The cost of spin 21/2 in Mo¹⁵⁺

In atomic units and in the continuum, 27 electrons around a fixed charge 42 have H = Σ (pᵢ²/2 − 42/rᵢ) + Σ 1/rᵢⱼ, with 351 pairs. E is the lowest energy, and E′ the lowest with 24 spins up and 3 down (total spin at least 21/2). Bound Δ = E′ − E.

Final and intermediate bounds are rounded outwards (lower ones down, upper ones up), with their coefficients rounded in the safe direction. Percentages come from the printed numbers.

1. Bare shells. Each spin has n² places at −882/n². Freely filled, the shells hold 2, 8, 17. At spin 21/2 they hold 1, 4, 9, 10 up and 1, 2 down. Without repulsion,
E ≥ −882·(2 + 8/4 + 17/9) = −5194,
E′ ≥ −882·(2 + 6/4 + 9/9 + 10/16) = −18081/4 ≥ −4521.

2. Screened shells. Let v = δ/(e^(δr) − 1). Lowering the centrifugal 1/r² to v² + δv makes −42v solvable (Eckart), with levels −(42/n − nδ/2)²/2 for all ℓ < n. Once n²δ ≥ 84 a level counts as 0, which is higher. The two fillings give at least
S = −(42 − δ/2)² − 4(21 − δ)² − (17/2)(14 − 3δ/2)² = −5194 + 567δ − 187δ²/8;
S′ = −(42 − δ/2)² − 3(21 − δ)² − (9/2)(14 − 3δ/2)² − 5(21/2 − 2δ)² = −18081/4 + 567δ − 267δ²/8.
A cloud with potential Q(1/r − v) turns p²/2 − 42/r into Q/42 of the screened operator plus 1 − Q/42 of the bare one, and each is filled separately.

3. Onsager's inequality. The kernel (1 − e^(−μr))/r < 1/r is positive definite, and completing its square about a potential u(r)/r with u(0) = 0 gives Σ 1/rᵢⱼ ≥ Σ u(rᵢ)/rᵢ − ½∫(u′² + u″²/μ²)dr − 27μ/2. For u = Q(1 − rv) the integral term is Q²(δ + δ³/(5μ²))(15 − π²)/36, and (15 − π²)/36 < 1/7. Here and below, the rows show each energy's best Q from a scan of integers, and one other.
Q = 27, μ = 1.5δ: E ≥ (9/14)S − (5/14)·5194 − (729/7 + 729/(35·1.5²) + 27·1.5/2)δ ≥ −5194 + 230.8δ − 15.03δ², at least −4308 for δ = 7.7.
Q = 31, μ = 1.6δ: E ≥ (31/42)S − (11/42)·5194 − (961/7 + 961/(35·1.6²) + 27·1.6/2)δ ≥ −5194 + 248.8δ − 17.26δ², at least −4298 for δ = 7.2.
Q = 27, μ = 1.5δ: E′ ≥ (9/14)S′ − (5/14)·4521 − (729/7 + 729/(35·1.5²) + 27·1.5/2)δ ≥ −4521 + 230.8δ − 21.46δ², at least −3901 for δ = 5.4.
Q = 31, μ = 1.6δ: E′ ≥ (31/42)S′ − (11/42)·4521 − (961/7 + 961/(35·1.6²) + 27·1.6/2)δ ≥ −4521 + 248.8δ − 24.64δ², at least −3893 for δ = 5.

4. Trial states. For this bound, take the fillings 1s² 2p⁶ 2s² 3d¹⁰ 3s² 3p⁵ and 1s² 2p⁵ 2s¹ 3d⁵ 3s¹ 3p³ 4f⁷ 4s¹ 4p², which needn't be the atom's own. Average over determinants and drop exchange. By Newton's theorem each pair repels by at most ⟨1/r⟩ of its later member, so each subshell sees a point charge Z* and can be hydrogenic. Within a nodeless one there is a further factor 1 − C(4n, 2n)/16ⁿ, at most 5/8 for 1s, 0.73 for 2p, 0.78 for 3d and 0.81 for 4f. Some combination of hydrogenic 2p, 3p and 4p is orthogonal to the 2p and 3p already chosen, and serves as 4p with energy at most −Z*²/32; likewise for 2s, 3s, 3p and 4s.
1s²: Z* = 42 − 5/16 = 41.6875, energy −2·41.6875²/2 ≤ −1737
2p⁶: Z* = 42 − 2 − 2.5·0.73 = 38.175, energy −6·38.175²/8 ≤ −1092
2s²: Z* = 42 − 8 − 0.5 = 33.5, energy −2·33.5²/8 ≤ −280
3d¹⁰: Z* = 42 − 10 − 4.5·0.78 = 28.49, energy −10·28.49²/18 ≤ −450
3s²: Z* = 42 − 20 − 0.5 = 21.5, energy −2·21.5²/18 ≤ −51
3p⁵: Z* = 42 − 22 − 2 = 18, energy −5·18²/18 = −90
The sum gives E ≤ −3700.
1s²: Z* = 42 − 5/16 = 41.6875, energy −2·41.6875²/2 ≤ −1737
2p⁵ (3↑, 2↓): Z* = 42 − 2 − 2·0.73 = 38.54, energy −5·38.54²/8 ≤ −928
2s¹ (1↑, 0↓): Z* = 42 − 7 = 35, energy −35²/8 ≤ −153
3d⁵ (5↑, 0↓): Z* = 42 − 8 − 2·0.78 = 32.44, energy −5·32.44²/18 ≤ −292
3s¹ (1↑, 0↓): Z* = 42 − 13 = 29, energy −29²/18 ≤ −46
3p³ (3↑, 0↓): Z* = 42 − 14 − 1 = 27, energy −3·27²/18 ≤ −121
4f⁷ (7↑, 0↓): Z* = 42 − 17 − 3·0.81 = 22.57, energy −7·22.57²/32 ≤ −111
4s¹ (1↑, 0↓): Z* = 42 − 24 = 18, energy −18²/32 ≤ −10
4p² (2↑, 0↓): Z* = 42 − 25 − 0.5 = 16.5, energy −2·16.5²/32 ≤ −17
The sum gives E′ ≤ −3415.

Result: Δ ≥ 3700 − 3893 = −193 and Δ ≤ 4298 − 3415 = 883. The first says less than the trivial Δ ≥ 0, so these bounds don't exclude spin 21/2 from the ground state. The interval from 0 to 883 is 131% as wide as the bare value of Δ, which step 1 puts at 5194 − 4521 = 673. A numerical mean field gives −3888 and −3558, so Δ ≈ 330 (uncertified).

Second case. The cost of spin 21/2 in Hg⁵³⁺. 27 electrons around a fixed charge 80 have H = Σ (pᵢ²/2 − 80/rᵢ) + Σ 1/rᵢⱼ, with 351 pairs.

1. Bare shells. Each spin has n² places at −3200/n². Freely filled, the shells hold 2, 8, 17. At spin 21/2 they hold 1, 4, 9, 10 up and 1, 2 down. Without repulsion,
E ≥ −3200·(2 + 8/4 + 17/9) = −169600/9 ≥ −18845,
E′ ≥ −3200·(2 + 6/4 + 9/9 + 10/16) = −16400.

2. Screened shells. The two fillings give at least
S = −(80 − δ/2)² − 4(40 − δ)² − (17/2)(80/3 − 3δ/2)² = −169600/9 + 1080δ − 187δ²/8;
S′ = −(80 − δ/2)² − 3(40 − δ)² − (9/2)(80/3 − 3δ/2)² − 5(20 − 2δ)² = −16400 + 1080δ − 267δ²/8.

3. Onsager's inequality. The kernel (1 − e^(−μr))/r < 1/r is positive definite, and completing its square about a potential u(r)/r with u(0) = 0 gives Σ 1/rᵢⱼ ≥ Σ u(rᵢ)/rᵢ − ½∫(u′² + u″²/μ²)dr − 27μ/2.
Q = 27, μ = 1.5δ: E ≥ (27/80)S − (53/80)·18845 − (729/7 + 729/(35·1.5²) + 27·1.5/2)δ ≥ −18845 + 230.8δ − 7.890δ², at least −17159 for δ = 15.
Q = 31, μ = 1.6δ: E ≥ (31/80)S − (49/80)·18845 − (961/7 + 961/(35·1.6²) + 27·1.6/2)δ ≥ −18845 + 248.8δ − 9.058δ², at least −17138 for δ = 14.
Q = 27, μ = 1.5δ: E′ ≥ (27/80)S′ − (53/80)·16400 − (729/7 + 729/(35·1.5²) + 27·1.5/2)δ ≥ −16400 + 230.8δ − 11.27δ², at least −15219 for δ = 10.
Q = 31, μ = 1.6δ: E′ ≥ (31/80)S′ − (49/80)·16400 − (961/7 + 961/(35·1.6²) + 27·1.6/2)δ ≥ −16400 + 248.8δ − 12.94δ², at least −15205 for δ = 9.6.

4. Trial states.
1s²: Z* = 80 − 5/16 = 79.6875, energy −2·79.6875²/2 ≤ −6350
2p⁶: Z* = 80 − 2 − 2.5·0.73 = 76.175, energy −6·76.175²/8 ≤ −4351
2s²: Z* = 80 − 8 − 0.5 = 71.5, energy −2·71.5²/8 ≤ −1278
3d¹⁰: Z* = 80 − 10 − 4.5·0.78 = 66.49, energy −10·66.49²/18 ≤ −2456
3s²: Z* = 80 − 20 − 0.5 = 59.5, energy −2·59.5²/18 ≤ −393
3p⁵: Z* = 80 − 22 − 2 = 56, energy −5·56²/18 ≤ −871
The sum gives E ≤ −15699.
1s²: Z* = 80 − 5/16 = 79.6875, energy −2·79.6875²/2 ≤ −6350
2p⁵ (3↑, 2↓): Z* = 80 − 2 − 2·0.73 = 76.54, energy −5·76.54²/8 ≤ −3661
2s¹ (1↑, 0↓): Z* = 80 − 7 = 73, energy −73²/8 ≤ −666
3d⁵ (5↑, 0↓): Z* = 80 − 8 − 2·0.78 = 70.44, energy −5·70.44²/18 ≤ −1378
3s¹ (1↑, 0↓): Z* = 80 − 13 = 67, energy −67²/18 ≤ −249
3p³ (3↑, 0↓): Z* = 80 − 14 − 1 = 65, energy −3·65²/18 ≤ −704
4f⁷ (7↑, 0↓): Z* = 80 − 17 − 3·0.81 = 60.57, energy −7·60.57²/32 ≤ −802
4s¹ (1↑, 0↓): Z* = 80 − 24 = 56, energy −56²/32 = −98
4p² (2↑, 0↓): Z* = 80 − 25 − 0.5 = 54.5, energy −2·54.5²/32 ≤ −185
The sum gives E′ ≤ −14093.

Result: Δ ≥ 15699 − 15205 = 494 and Δ ≤ 17138 − 14093 = 3045. So the ground state of Hg⁵³⁺ has spin at most 19/2. The bare shells alone give Δ ≥ −701, so the proof needs the screening. The interval from 494 to 3045 is 104% as wide as the bare value of Δ, which step 1 puts at 18845 − 16400 = 2445. A numerical mean field gives −16183 and −14445, so Δ ≈ 1738 (uncertified).